BHe⁶⁺ at a bond length of 5, lowest π state: a short moment bootstrap, with its complete proof

An electron moves around two fixed nuclei on the z axis: A, of charge 5, at z = −2.5, and B, of charge 2, at z = 2.5. The boron nucleus is A, not B. The electron's distances are a from A and b from B. E is the lowest level with angular momentum 1 about the z axis. In atomic units, without the constant Coulomb energy between A and B,
  H = −∇²/2 + V, with V = −5/a − 2/b.
A large variational calculation gives a computed E, which guides the searches but is not used in the proofs. The task is to bound E from both sides without a basis set, by a proof that can be checked by hand.

Use the prolate spheroidal coordinates λ = (a + b)/5 and μ = (a − b)/5, and let p = λ² − μ², so that λ ≥ 1, −1 ≤ μ ≤ 1 and V = 6μ/(5p) − 14λ/(5p). The lowest state is unique and has no nodes beyond those that its symmetry forces, so it is χ times a function of λ and μ, where χ = x + iy. As ∇²χ = 0, ∇²(χf) = χΔf, where Δf = ∇²f + 2∇χ·∇f/χ. Then
  |∇λ|² = 4(λ² − 1)/(25p), |∇μ|² = 4(1 − μ²)/(25p), ∇λ·∇μ = 0, Δλ = 16λ/(25p), Δμ = −16μ/(25p).

Let ψ be the lowest state, ⟨X⟩ the mean of X with weight |ψ|², and g = ∇ ln(ψ/χ). For any function f, ⟨f(H − E)⟩ = 0, which after integrating by parts reads
  ⟨f|g|²/2 + f(V − E) − Δf/4⟩ = 0.
For any vector field Y, integrating by parts gives
  ⟨Y·g + div Y/2⟩ = 0,
where div includes the weight |χ|², so that div(h∇v) = ∇h·∇v + hΔv. Here Y and ∇f must stay bounded near the charges, have no jumps, and grow at most like a power, so that no boundary term is left. The bootstrap keeps a few of these identities, forgets that they come from a wave function, and allows any probability distribution of the configuration and of g that satisfies them. The bound is the lowest energy of any allowed distribution. An identity that this distribution already satisfies can't improve it alone. One that it violates may not either, if other distributions tie with it. To prove a bound, add the identities with multipliers, so that f and Y become sums. Completing the square in g gives
  ⟨f(V − E) − Δf/4 + div Y/2 − |Y|²/(2f)⟩ ≤ 0, provided that f ≥ 0.
So if the function in these brackets is nowhere negative with E₀ in place of E, then (E − E₀)⟨f⟩ ≥ 0, and E ≥ E₀. “Proved” means that this was verified rigorously for all configurations by Bernstein subdivision. Proved bounds are rounded outwards, the window comes from the printed bounds, and its percentage is rounded up. Limits are for ε → 0⁺, and a vanishing probability can still add to a mean that is large there. The distributions are rounded, so they meet even the kept identities only to within about 3% of their terms.

Each round scans a list of 18 simple identities for single additions, taking each f with its matching Y. It also looks for groups, by adding all the identities up to some degree and, if they gain, dropping the least useful in turn. It sets aside additions that gain too little, are numerically doubtful, or would bring more than 6 new identities or 11 in all. Of the rest it keeps the one with the largest estimate of ln(old gap/new gap)/(n + 1), even if another has a better bound. Here n is the number of identities added, and the gap is to the computed E. Any other additions shown are picked afterwards, and only if their bounds are worse and don't nearly tie. The tests on the distributions also come afterwards, and play no part in the choice.

Start with (1) and (2):
  (1) f = 1: ⟨|g|²⟩/2 + 6⟨μ/p⟩/5 − 14⟨λ/p⟩/5 − E = 0.
  (2) Y = ∇λ: ⟨∇λ·g⟩ + 8⟨λ/p⟩/25 = 0.
With f = 1 and Y = 12.5∇λ, E ≥ −12.5 is proved.
The allowed distribution with the lowest energy is about this one (computed), which no wave function has:
  probability 1 at λ = 1/ε + 1, μ = 0 (far away, in the midplane), with g = −12.5∇λ
  probability 12ε at λ = 1, μ = ε − 1 (at A), with g = −12.5∇λ

Round 1. Some of the candidate identities, tested on this distribution with E = −12.5:
  (3) Y = μ∇λ: ⟨μ∇λ·g⟩ + 8⟨λμ/p⟩/25 = 0.
    Here the left side is 0 − 1.92 ≈ −1.92.
  (4) f = μ: ⟨μ|g|²⟩/2 + 4⟨μ/p⟩/25 − 14⟨λμ/p⟩/5 + 6⟨μ²/p⟩/5 − E⟨μ⟩ = 0.
    Here the left side is 0 − 1.0 + 16.8 + 7.2 + 0 ≈ 23.0.
  (5) Y = μ∇μ: ⟨μ∇μ·g⟩ + 2⟨1/p⟩/25 − 2⟨μ²/p⟩/5 = 0.
    Here the left side is 0 + 0.48 − 2.40 ≈ −1.92.
Adding identities to those kept so far would give (computed):
  (3): no gain (meaning under about 1% of what is left to gain)
  (3) and (4): E ≥ −12.0
  (5): E ≥ −3.8
Keep (5). The optimum is near f = 1 and Y = 6.58∇λ − 6.82μ∇μ. To more digits, its bound is −3.76.
The search goes on, and adds identities in three more rounds. A short proof is then sought for each round in turn, from the last back, and this is the latest round that gives one. The best bound proved along the way, by Bernstein subdivision, is E ≥ −3.5249, with f = 1 − 0.081λ − 0.73μ + 0.018λ² and Y = (5.831 − 4.66μ)∇λ + (5.127 − 0.19λ − 5.173μ − 0.15μ²)∇μ.

For a short proof, settle for E₀ = −3.8. Try larger and larger scales for the multipliers, rounding them to whole numbers one at a time and optimizing the rest again. The shortest proof found has f = 5 and Y = 33∇λ − 34μ∇μ. Then
  Δf = 0
  div Y = −8(17 − 66λ − 85μ²)/(25p)
  |Y|² = 4356(λ² − 1)/(25p) + 4624μ²(1 − μ²)/(25p)
  U = f(V − E₀) − Δf/4 + div Y/2 = −0.04(68 + 86λ − 150μ − 475p − 340μ²)/p
No term of f is negative, so it remains to show that 2fU ≥ |Y|². Multiply by D = 25(λ² − μ²), which is positive:
  2DU = −136 − 172λ + 300μ + 950λ² − 270μ²
  D|Y|² = −4356 + 4356λ² + 4624μ² − 4624μ⁴
  N = D(2fU − |Y|²) = 3676 − 860λ + 1500μ + 394λ² − 5974μ² + 4624μ⁴
N/(Df²) is lowest near λ = 1.2, μ = −0.86, so try simple squares, including some that are small there, along with factors that can't be negative in any configuration, and choose among them by linear programming:
  N = 419(3 − 4μ²)²/2 + 424(2 − 3μ²)²/3 + 9(5 − 4λ)² + 250(λ − 1)² + 750(1 + μ)² + 1/6
In the final forms, every term is a product of squares and of factors that are nonnegative in the allowed ranges, so N ≥ 0 everywhere, and E ≥ −3.8.

For an upper bound, try ψ = χP exp(−S), with S = αλ and P a polynomial. With the parameters optimized (computed), a constant polynomial gives −1.907. Add up to three more terms, one at a time, for as long as each closes at least 5% of the gap to the computed E and leaves the working short.
For the first of them, 10 candidates are tried. The best, and a few of those that do clearly worse, would give:
  μ⁴: −2.227
  λ: −1.907
  λ²μ²: −2.174
  λ³: −1.907
  μ³: −2.504
Keep μ³.
The other nine are tried for the next term, and are listed in the same way:
  λμ²: −3.207
  λ²: −2.504
  λ³: −2.504
  λ: −2.504
  μ⁴: −3.397
Keep μ⁴.
The other eight are tried for the next term, and are listed in the same way:
  λ: −3.397
  λ²μ²: −3.397
  λ²: −3.397
  λμ²: −3.397
  μ: −3.411
Keep μ.

Take S = 6λ and P = 1 − 58μ³ + 63μ⁴ + 4μ. By the variational principle E ≤ ⟨WP² + |∇P|²/2⟩/⟨P²⟩, where ⟨X⟩ is now the mean of X with weight |χ|² exp(−2S). Here
  W = V + ΔS/2 − |∇S|²/2 = 2(36 − 11λ + 15μ − 36λ²)/(25p)
  P² = 1 + 8μ + 16μ² − 116μ³ − 338μ⁴ + 504μ⁵ + 3364μ⁶ − 7308μ⁷ + 3969μ⁸
  |∇P|²/2 = 8(4 − 352μ² + 504μ³ + 7917μ⁴ − 22428μ⁵ + 8307μ⁶ + 21924μ⁷ − 15876μ⁸)/(25p)
The volume element times |χ|² is proportional to (1 − μ²)(λ² − 1)(λ² − μ²), with μ from −1 to 1 and λ from 1 to ∞. Every integrand is then a polynomial times exp(−kλ), and the integrals Aₙ of λⁿ exp(−kλ) obey Aₙ = A₀ + nAₙ₋₁/k.
With the exact means, ⟨P²⟩ ≈ 155.32 and ⟨WP² + |∇P|²/2⟩ ≈ −529.22, which proves E ≤ −3.407.

Together, −3.8 ≤ E ≤ −3.407, a window of 0.393. The continuum for this symmetry starts at 0, so the state is bound, and the window is at most 12% of its binding energy.